Saturation field of competing exchange on a bond-depleted body-centred cubic lattice, J = (1, 1, −1)

Spins 1/2 sit on an infinite body-centred cubic lattice with 3/8 of its bonds removed. Its 3D cell has two sites (A1, A2), and A2(−1,−1,1) is A2 shifted by (−1,−1,1) cells. Each cell's five bonds form three symmetry classes:
class 1, J₁ = 1: A1–A2 (making dimers)
class 2, J₂ = 1: A1–A2(−1,−1,1) (making dimers)
class 3, J₃ = −1: A1–A2(−1,0,0), A1–A2(0,−1,0), A1–A2(0,0,1) (making sheets)
H = Σ J Sᵢ·Sⱼ − h Σ Sᶻᵢ counts each bond once, with ħ = 1. Bound h*, the least h at which the fully polarized state is a ground state.

Bounds are rounded outwards (lower ones down, upper ones up). Gaps come from the printed bounds.

Let p₁, p₂, p₃ average the singlet projector Π = 1/4 − S·S by class, and n average ν = 1/2 − Sᶻ. A cell's energy exceeds the polarized state's by −p₁ − p₂ + 3p₃ + 2hn. Since 0 ≤ Πᵢⱼ ≤ νᵢ + νⱼ, and the antiferromagnetic couplings sum to 2 at A1, h* ≤ 2.

Give a magnon, or one flipped spin, the amplitudes u = 1, −1 on A1, A2, changing sign with each step along the second or third axis. A bond's Π is then (Δu)²/2, and by class Σ(Δu)² is 4, 4 and 4. So h* ≥ (4 + 4 − 4)/(2 × 2) = 1.

This optimized state lies below the polarized one for h under its entry, by interval arithmetic.
state | h* ≥
one magnon, with Bloch phases (111°, 111°, −112°) per cell | 1.701
A search for compact bound states of two, three or four magnons found none that beats one magnon.

Spread the coefficients of −p₁ − p₂ + 3p₃ + 2hn over a cluster to make an operator W, perhaps with added terms whose weights cancel over equivalent places. If W ≥ 0, then summing its symmetry copies shows that no state lies below the polarized one, so h* ≤ h. Here is one of 10 clusters tried with tuned weights, the best trade-off of bound and simplicity in its size range:
I, a hexagon: A1, A2, A1(1,0,0), A2(1,0,0), A1(1,1,0), A2(0,0,1)
The table has the best h at which a search by Newton's method certified each, to 0.001, with the number of free weights in brackets.
cluster | sites | equal weights | tuned weights | added pair terms | added three-site terms | gap relative to 1.701 | seconds
I | 6 | 2.276 | 1.702 (3) | 1.702 (7) | 1.702 (15) | 0.059% | 0.8

At h = 1.71, number the sites of I from 1 to 6 and share out these weights evenly:
Π, class 1, total −1: −1 over 1–2, 3–4
Π, class 2, total −1: −1 over 5–6
Π, class 3, total 3: 2 over 1–6, 4–5; 1 over 2–3
ν, total 3.42: 0.78 over 1, 4; 0.78 over 2, 3; 1.86 over 5, 6
With 1 to 6 flipped spins, W's lowest levels are 0.0016, 0.064, 0.18, 0.94, 1.8, 3.4. Interval Cholesky factorization proves W ≥ 0.0015 outside the polarized state, where it vanishes, so h* ≤ 1.71. The table's 1.702 comes from a separate certificate at that h, with the weights tuned to seven decimals.

The best upper bound is the table's entry for I with tuned weights, whose certificate isn't printed. So 1.701 ≤ h* ≤ 1.702. The two sides are only 0.001 apart.